The magnetization curve of the spin-½ Heisenberg distorted diamond chain

Each cell n ∈ ℤ has spins aₙ, bₙ and cₙ of length ½ (ħ = 1), and

H = H₀ − h Sᶻ_total, with H₀ = Σₙ [aₙ·bₙ + cₙ·aₙ₊₁ + 2 bₙ·cₙ + 0.75 (aₙ·cₙ + bₙ·aₙ₊₁)].

Bound M, the ground state's Sᶻ per cell, for h ≥ 0.

Bounds on energies, M and h are rounded outwards (lower ones down, upper ones up). Widths come from the printed bounds.

Let e(h) be the ground-state energy per cell. At h = 2.75, the translates of

K = 0.1 a₁·b₁ + 0.9 a₂·b₂ + c₁·a₂ + 1.1 b₁·c₁ + 0.9 b₂·c₂ + 0.1 a₁·c₁ + 0.65 a₂·c₂ + 0.75 b₁·a₂ − 2.75 aᶻ₂ − 1.4 bᶻ₁ − 1.35 bᶻ₂ − 1.6 cᶻ₁ − 1.15 cᶻ₂

add up to H. The lowest sectors of K begin at −2.883 for total Sᶻ = 0 (20 states), −2.905 for 1 (15), −2.858 for 2 (6) and −2.75 for 3 (1). So e(2.75) ≥ −2.905.

Below, L ≤ e comes in the same way from clusters of up to ten spins, with the best added operator that cancels between translates. These are separate certificates, which are not printed, and L(2.75) = −2.88282 improves on the bound from K. A matrix-product state with ⟨H₀⟩ ≤ ε and magnetization m (both rounded safely) gives e ≤ U = ε − hm, rounded up. Reversing all spins shows that M ≥ 0 for h > 0. A ground state at h is a trial state at h′, so (h′ − h)M ≤ U(h) − L(h′), and the best h′ on each side gives the last column. A cluster certificate proves M = 1.5 for h > 2.903.

h | ε | m | U | L | proved M
0 | −1.5796 | 0 | −1.5796 | −1.5854 | within ±0.22
0.25 | −1.50781 | 0.5 | −1.63281 | −1.63282 | 0.18 to 0.51
0.5 | −1.50781 | 0.5 | −1.75781 | −1.75782 | 0.49996 to 0.50001
0.75 | −1.50781 | 0.5 | −1.88281 | −1.88282 | 0.49998 to 0.50001
1 | −1.50781 | 0.5 | −2.00781 | −2.00782 | 0.49998 to 0.50001
1.25 | −1.50781 | 0.5 | −2.13281 | −2.13282 | 0.49999 to 0.50001
1.5 | −1.50781 | 0.5 | −2.25781 | −2.25782 | 0.49999 to 0.50001
1.75 | −1.50781 | 0.5 | −2.38281 | −2.38282 | 0.49999 to 0.50001
2 | −1.50781 | 0.5 | −2.50781 | −2.50782 | 0.49999 to 0.50002
2.25 | −1.50781 | 0.5 | −2.63281 | −2.63282 | 0.49999 to 0.50002
2.5 | −1.50781 | 0.5 | −2.75781 | −2.75782 | 0.49999 to 0.50004
2.75 | −1.50781 | 0.5 | −2.88281 | −2.88282 | 0.49 to 0.97
3 | 1.375 | 1.5 | −3.125 | −3.125 | 1.5

The trial energy −1.50781 − 0.5h exceeds L(0.25) by at most 0.00001 and L(2.75) by at most 0.00001, so 0.5 − 0.00001/(h − 0.25) ≤ M ≤ 0.5 + 0.00001/(2.75 − h) in between. For 0.875 ≤ h ≤ 2.125, this keeps M within 0.49998 to 0.50002, where 1/2 is 1/3 of saturation. The trial state at h = 0.25 has, averaged over n, ⟨aᶻₙ⟩ = 0.496, ⟨bᶻₙ⟩ = 0.002, ⟨cᶻₙ⟩ = 0.002, ⟨aₙ·bₙ⟩ = −0.031, ⟨cₙ·aₙ₊₁⟩ = −0.031, ⟨bₙ·cₙ⟩ = −0.746, ⟨aₙ·cₙ⟩ = 0.031 and ⟨bₙ·aₙ₊₁⟩ = 0.031.

At h = 1.5, the rows 0.25 and 2.75 give (−1.63282 + 2.25781)/1.25 ≤ M ≤ (−2.25781 + 2.88282)/1.25. That interval depends on the cluster (a run of sites in the order a₁, b₁, c₁, a₂, …) as follows. The row a₁…c₂ beats the −2.905 of K on the same cluster, because K has only simple weights and no other added operator.

best of up to three clusters of each length, by the sum of both L | L(0.25) | L(2.75) | M(1.5) | width, as a part of saturation | time
a₁…a₂ | −1.6333 | −2.9 | 0.499 to 0.514 | 1.0% | 0.07 s
a₁…b₂ | −1.63323 | −2.8857 | 0.4996 to 0.5024 | 0.19% | 0.1 s
a₁…c₂ | −1.63295 | −2.88291 | 0.49988 to 0.50008 | 0.013% | 0.2 s
b₁…b₃ | −1.63284 | −2.88283 | 0.49997 to 0.50002 | 0.0033% | 0.3 s
a₁…b₃ | −1.63283 | −2.88282 | 0.49998 to 0.50001 | 0.0020% | 0.5 s
first table (up to 10 spins) | −1.63282 | −2.88282 | 0.49999 to 0.50001 | 0.0013% | 9 s

The rounded table can't prove an exactly flat plateau, but it limits how wide one can be. A state of magnetization M has ⟨H₀⟩ ≥ L + hM for every row of the first table. To be a ground state it must lie at or below every trial energy, which is possible only between the fields listed here for chosen values of M, and in any case not beyond the saturation bound 2.903.

M | ⟨H₀⟩ ≥ | lowest h | highest h
0 | −1.5854 | 0 | (−1.50781 + 1.5854)/0.5 ≤ 0.16
1/2 | −1.50782 | (−1.50782 + 1.5796)/0.5 ≥ 0.14 | (1.375 + 1.50782)/(1.5 − 0.5) ≤ 2.89
1 | −0.125 | (−0.125 + 1.50781)/(1 − 0.5) ≥ 2.76 | (1.375 + 0.125)/(1.5 − 1) ≤ 3.00